Finite-size gap criteria for a 4-state chain with a matrix-product ground state

On an infinite chain with the states |0⟩, |1⟩, |2⟩, |3⟩, Ω has amplitudes ⋯A(s₁)A(s₂)⋯, where
A(0) = [[1,1], [−1,1]]
A(1) = [[0,2], [0,−1]]
A(2) = [[1,0], [0,0]]
A(3) = [[1,2], [0,1]]
In H = Σhᵢ, each h projects 2 adjacent sites on the kernel of their density matrix in Ω. Bound the bulk gap Δ.

All bounds are rounded outwards (lower ones down, upper ones up). The percentage width comes from the printed bounds, as does the percentage after “at least”, which is rounded down.

The entries of A(s₁)A(s₂) give the 2-site states that occur in Ω:
(1,1): |02⟩ + |03⟩ − 2|10⟩ + |20⟩ + |22⟩ + |23⟩ − |30⟩ + |32⟩ + |33⟩
(1,2): 2|00⟩ + |01⟩ + 3|03⟩ + 2|10⟩ − 2|11⟩ + 2|13⟩ + |20⟩ + 2|21⟩ + 2|23⟩ + 3|30⟩ + 4|33⟩
(2,1): −2|00⟩ − |02⟩ − |03⟩ + |10⟩ − |30⟩
(2,2): −3|01⟩ − |03⟩ − |10⟩ + |11⟩ − |13⟩ + |30⟩ − |31⟩ + |33⟩
They span 4 of 16 dimensions. Products of length 1 span all 2×2 matrices and 2 sites have exactly 4 zero-energy states. So on any longer stretch those differ only by their end indices, and Ω is the infinite chain's only one. The range of h is the orthogonal complement, spanned by these vectors:
|12⟩
|11⟩ + |13⟩; |22⟩ − |32⟩; |11⟩ + |21⟩ + |31⟩; |21⟩ + |22⟩ − |23⟩; |02⟩ + |10⟩ + |11⟩ + |22⟩; |21⟩ + |23⟩ − |31⟩ − |33⟩; |01⟩ + |11⟩ − |13⟩ − |20⟩ + |33⟩; |02⟩ − |03⟩ − |11⟩ + |20⟩ − |22⟩; |02⟩ − |03⟩ + |13⟩ − |20⟩ + |23⟩; |00⟩ − |02⟩ − |03⟩ + |20⟩ + |22⟩ + |31⟩; |00⟩ − |03⟩ + |21⟩ − |22⟩ + |23⟩ − |30⟩

H² is H plus anticommutators, and only those of overlapping terms can be negative. Projectors obey {h₁,h₂} ≥ −c(h₁ + h₂), where c² is the largest eigenvalue x < 1 of h₁h₂. Its distinct blocks with such an x above 0:
On the 64 states connected to |000⟩ h₁ and h₂ have ranks 48 and 48; x = 0.466
So c ≤ 0.683: H² ≥ (1 − 2c)H has coefficient −0.366 and fails.

Finite-size criteria. Let εₘ be the least nonzero level of m consecutive terms. Here ε₄ ≥ 0.2036, so for weights wⱼ the translates of (Σwⱼhⱼ)² sum to at least ε₄(Σwⱼ)²H/4, by Cauchy–Schwarz. That sum counts the products of terms n apart with weight qₙ = Σwⱼwⱼ₊ₙ. Compared with q₁H², it lacks only products of commuting terms, which are ≥ 0, and h² = h bounds its excess.
Knabe's flat weights: w = (1, 1, 1, 1), q = (4, 3, 2, 1), so 3H² + H ≥ (4²/4)·0.2036H, which is empty unless ε₄ > 1/4.
Gosset and Mozgunov's j(m + 1 − j): w = (2, 3, 3, 2), q = (26, 21, 12, 4), so 21H² + 5H ≥ (10²/4)·0.2036H, and Δ ≥ 3/700.

The transfer map E(X) = ΣA(s)XA(s)ᵀ is [[3,3,3,9], [−1,2,−1,1], [−1,−1,2,1], [1,−1,−1,3]] on X₁₁,X₁₂,X₂₁,X₂₂. From (x − 3)(x − 6)(x² − x + 8) = 0 its top eigenvalue is λ = 6, with left eigenvector L = diag(1, 3) and right R = [[17,−2], [−2,7]]. The next in modulus is 3, so the correlation length is 1.44.

One site has density matrix [[104,−17,15,52], [−17,49,−4,3], [15,−4,17,13], [52,3,13,58]]/228. A single mode Σₓe^(ikx)(Oₓ − ⟨O⟩)Ω is orthogonal to Ω, so Δ is at most its energy f/S, where f and S are the Fourier sums over all x of ⟨O₀†HOₓ⟩ and of the connected Cₓ = ⟨O₀†Oₓ⟩. Cₓ and S come from unrounded values. The 9 best distinct bounds from the |s⟩⟨t|, with k the best multiple of π/2 or π/3 for each O:
O | ⟨O⟩ | C₀, C₁, C₂ | f | k | S | Δ ≤
|0⟩⟨0| | 26/57 | 806/3249, −125/3249, −155/6498 | 0.26858 − 0.094655 cos k | π/2 | 0.31123 | 0.863
|0⟩⟨1| | −17/228 | 0.209, 0.0668, 0.0115 | 0.1670 − 0.003539 cos k | 0 | 0.3986 | 0.411
|0⟩⟨2| | 5/76 | 0.0702, 0.00664, −0.00530 | 0.0567 − 0.00942 cos k | 0 | 0.0809 | 0.585
|0⟩⟨3| | 13/57 | 0.202, 23/6498, −1/8664 | 0.2435 − 0.04475 cos k | 0 | 0.2142 | 0.928
|1⟩⟨0| | −17/228 | 0.451, 0.0668, 0.0115 | 0.5821 + 0.0009909 cos k | 0 | 0.6398 | 0.912
|1⟩⟨1| | 49/228 | 0.169, −0.0104, 0.0195 | 0.1778 − 0.03496 cos k | 0 | 0.1893 | 0.755
|1⟩⟨3| | 1/76 | 0.254, 0.0152, 0.00214 | 0.331 − 0.0198 cos k | 0 | 0.310 | 1.01
|3⟩⟨1| | 1/76 | 0.215, 0.0152, 0.00214 | 0.2621 − 0.01373 cos k | 0 | 0.2708 | 0.918
|3⟩⟨3| | 29/114 | 0.190, 12/361, −0.0145 | 0.214 + 0.0182 cos k | π/3 | 0.257 | 0.869
Optimizing a plane wave of one tensor B that replaces the A's on 1, 2, 3, 4 sites (12, 48, 192, 768 parameters, 3 s) gives Δ ≤ 0.162, 0.155, 0.154, 0.154 at k = 0.

The lower bounds from each length follow, except Knabe's, which is never positive. A semidefinite program also finds a γ for which H² − γH splits into positive m-term pieces and positive distant products, so Δ ≥ γ.
m | largest matrix | εₘ ≥ | Gosset–Mozgunov | unknowns in the program | γ | seconds
2 | 64 | 0.3173 | none | 67 | 0.0470 | 0.04
3 | 256 | 0.2326 | none | 1830 | 0.129 | 5
4 | 1024 | 0.2036 | 3/700 | – | not run | 1

So 0.129 ≤ Δ ≤ 0.154, a width of 16% of the upper bound. The level ε₄ exceeds Δ by at least 32%.

Multiplying A(3) by t and rebuilding h gives these brackets, from γ on 3 terms and B on 3 sites:
t | correlation length | Δ
1/3 | 1.24 | 0.137 to 0.144
1/2 | 1.28 | 0.143 to 0.151
1 | 1.44 | 0.129 to 0.154
2 | 1.82 | 0.0527 to 0.0849
3 | 1.89 | 0.0206 to 0.0431